Proving the ground-state spin of a ligand-bridged ring of ions of spin 1, 1/2 and 1/2, with a hole as the crystal field varies

The cluster has seven orbitals and nine electrons, with model parameters in eV:
- ion A: orbitals d₁ and d₂ at ε = −4.4; U = 5, J = 0.8
- ligands L, M and P: orbital p at ε = −4; U = 4
- ions B and C: orbital d₁ at ε = −1; U = 5
Each atom has Σ εᵢnᵢ + U Σ nᵢ↑nᵢ↓, plus Kanamori's (U − 5J/2)nᵢnⱼ − 2J Sᵢ·Sⱼ + J(c†ᵢ↑c†ᵢ↓cⱼ↓cⱼ↑ + h.c.) for each pair of its orbitals. The hopping −t Σσ (c†ᵢσ cⱼσ + h.c.) has t = 0.8 for A(d₁)–L(p), B(d₁)–L(p), B(d₁)–M(p), C(d₁)–M(p), C(d₁)–P(p) and A(d₁)–P(p).

Let H(λ) be this Hamiltonian with λ eV added to the level of A(d₂). E(S) is the finite model's lowest energy with nine electrons and total spin S. Which spin is lowest at each point of 1.5 ≤ λ ≤ 4?

Lower bounds are rounded down, intervals where the spin is proved are rounded inwards, and those that contain a crossing outwards. Percentages come from the printed intervals.

Values on a grid prove nothing in between, but each E is a minimum of functions linear in λ, and so is concave. It therefore lies above the chord through any two lower bounds, between their points, and below the straight line ⟨H(λ)⟩ of any one trial state, whose slope is that state's occupation of the raised orbitals. The lower bounds below come from verified Cholesky factorizations (the numbers of multiplets are 490 for S = 1/2 and 224 for S = 3/2; 0.3 s in all), and the lines from the lowest state at each point, rounded upwards.

λ | E(1/2) ≥ | line above E(1/2) | E(3/2) ≥ | line above E(3/2) | other spins ≥
1.5 | −20.8530 | −22.3529 + 1.0001λ | −20.9452 | −22.4451 + 1.0001λ | −19.4154
2 | −20.3530 | −22.3529 + 1.0001λ | −20.4452 | −22.4451 + 1.0001λ | −18.9154
2.2 | −20.2165 | −20.3016 + 0.0388λ | −20.2452 | −22.4451 + 1.0001λ | −18.7154
2.5 | −20.2062 | −20.2811 + 0.03λ | −19.9452 | −22.4451 + 1.0001λ | −18.4154
4 | −20.1781 | −20.2251 + 0.0118λ | −19.8281 | −19.8492 + 0.0054λ | −16.9154

The lines above E(1/2) from λ = 2.5 and 4 meet at λ ≈ 3.077, at a height of −20.1888. The nearest rival chord, under E(3/2), is at −19.9002 there and clears both ends too, so S = 1/2 on that whole interval. Between λ = 2.2 and 2.5, the chord under E(1/2) minus the line −22.4451 + 1.0001λ above E(3/2) goes from 0.02838 to −0.26135, which gives S = 3/2 from 2.2 up to 2.22938. Between λ = 2.5 and 2.2, the chord under E(3/2) minus the line −20.2811 + 0.03λ above E(1/2) goes from 0.2609 to −0.0301, which gives S = 1/2 from 2.5 down to 2.232. The points were chosen one at a time, each near the middle of a long stretch that was still open. Using every interval's chords and the lines from its two ends, they decide this much:

point added | proved | share of the range left open
1.5 and 4 | S = 3/2 on (1.5, 1.62); S = 1/2 on (3.2, 4) | 63%
2.5 | S = 3/2 on (1.5, 1.76); S = 1/2 on (2.24, 4) | 19%
2 | S = 3/2 on (1.5, 2.13); S = 1/2 on (2.24, 4) | 4.4%
2.2 | S = 3/2 on (1.5, 2.22938); S = 1/2 on (2.23013, 4) | 0.030%

The quartet and the doublet cross somewhere in 2.22938 ≤ λ ≤ 2.23013. At λ = 2.2 their lines' slopes are 1.0001 and 0.0388, so raising λ favours the doublet.